Barta bounds for the 3dδ level of NH⁷⁺ at R = 2

An electron in ℝ³ has H = −½Δ − 7/r_A − 1/r_B in atomic units, with A and B fixed 2 apart. With ξ = (r_A+r_B)/2 and η = (r_B−r_A)/2, 3dδ is ρ²e^(2iφ)f(ξ)g(η), in cylindrical ρ and φ, where f has no node and g has no node. We enclose its energy E without any integral.

Bounds are rounded outwards (lower ones down, upper ones up). Gaps come from the printed bounds.

The atomic ψ = ρ²e^(2iφ)exp(−(7/3)r_A) has Hψ/ψ = −49/18 − 1/r_B, which has no floor. With both cusps, ρ²e^(2iφ)exp(−(7/3)r_A − (1/3)r_B) has Hψ/ψ = −25/9 − (7/9)cos θ, where AB subtends θ at the electron, so −32/9 ≤ E ≤ −2.

For E = −(1/2)p², 2r_Ar_B(H−E) acts on fg as the sum of
X = −(ξ²−1)∂² − 6ξ∂ + p²(ξ²−1) − 16ξ and Y = −(1−η²)∂² + 6η∂ + p²(1−η²) − 12η.
X's lowest eigenvalue α and Y's lowest β grow with p and cancel at 3dδ, so α + β ≥ 0 at some p proves E ≥ −(1/2)p². By Barta's inequality they lie within the ranges of Xf/f and Yg/g for positive trial functions.

From below, take p = 2.525, t = (ξ−1)/(ξ+1) in [0,1), and f = (ξ+1)^(0.17) e^(−2.525ξ)h(t). Then Xf/f has the term (5.05×3.17 − 16)ξ ≥ 0.0085, and the rest is −1.3685 − 0.3689t − [t(1−t)²h″ + (3 − 11.76t − 1.34t²)h′]/h. Put h = exp(∫v dt) with v = 0.03. That makes the rest
−1.4585 − 0.017t + 0.042t² − 0.0009t³,
whose turning and end values are −1.4585 at t = 0, −1.4602 at 0.20 and −1.4344 at 1. Adding the ξ term's 0.0085, α ≥ −1.452.
Put g = exp(∫v dη) with v = 2.04 + 0.29η. Then Yg/g = 6.3756 − 12η − 6.3756η² − (1−η²)(4.4516 + 1.1832η + 0.0841η²) + 6η(2.04 + 0.29η)
= 1.9240 − 0.9432η − 0.2681η² + 1.1832η³ + 0.0841η⁴,
whose turning and end values are 1.5000 at η = −1, 2.1898 at −0.45, 1.5271 at 0.58 and 1.9800 at 1. So β ≥ 1.500, α + β ≥ 0.048, and E ≥ −(1/2)(2.525)² ≥ −3.188. Here and below, coefficients are shown rounded, but each step and value uses the exact ones.

From above, take p = 2.505, and f = (ξ+1)^(0.19) e^(−2.505ξ)h(t). Then Xf/f has the term (5.01×3.19 − 16)ξ ≤ −0.0181, and the rest is −1.5219 − 0.4161t − [t(1−t)²h″ + (3 − 11.64t − 1.38t²)h′]/h. Put h = exp(∫v dt) with v = 0.03. That makes the rest
−1.6119 − 0.0678t + 0.0432t² − 0.0009t³,
whose turning and end values are −1.6119 at t = 0, −1.6390 at 0.80 and −1.6374 at 1. Adding the ξ term's −0.0181, α ≤ −1.630.
Put g = exp(∫v dη) with v = 2.16 + 0.11η. Then Yg/g = 6.2750 − 12η − 6.2750η² − (1−η²)(4.7756 + 0.4752η + 0.0121η²) + 6η(2.16 + 0.11η)
= 1.4994 + 0.4848η − 0.8515η² + 0.4752η³ + 0.0121η⁴,
whose turning and end values are −0.3000 at η = −1, 1.5891 at 0.48, 1.5873 at 0.68 and 1.6200 at 1. So β ≤ 1.620, α + β ≤ −0.01, and E ≤ −(1/2)(2.505)² ≤ −3.137.

At p = 2.525, α's floor −1.452 becomes −1.73 without the coefficient 0.03. At p = 2.525, β's floor 1.500 becomes −10.26 without the coefficient 2.04 and −0.24 without the coefficient 0.29. Without (ξ+1)^(0.17), Xf/f would fall like −0.85ξ and give no bound.

Tuning p and the polynomials in the two exponents, of the listed degrees in t and η, gives these bounds on E. It starts from a fit to the finite-difference results below. The slack is how far the floors lie under α and β at the true p.
degrees | lower | upper | gap/(−E) | slack under α, β | time
0, 0 | −8.56 | −1.32 | 230% | 0.3, 14 | 7 ms
0, 1 | −3.56 | −3.11 | 14% | 0.3, 2 | 50 ms
1, 2 | −3.174 | −3.147 | 0.86% | 0.0005, 0.1 | 0.1 s
1, 3 | −3.1564 | −3.1509 | 0.17% | 0.0005, 0.02 | 0.1 s
2, 4 | −3.15309 | −3.15271 | 0.012% | 2×10⁻⁵, 0.001 | 0.1 s
3, 6 | −3.1528239 | −3.1528221 | 5.7×10⁻⁵% | <10⁻⁶, 4×10⁻⁶ | 0.2 s

Finite differences, uncertified, give E ≈ −3.15282 and α = −β ≈ −1.592. At degree 2, the best Yg/g touches its floor at −1.00 (weight 0.07) and 0.57 (weight 0.93), the weights being the Lagrange multipliers of the search for the highest floor. As a distribution these have ⟨η⟩ = 0.46 and ⟨η²⟩ = 0.37, against the true 0.50 and 0.32.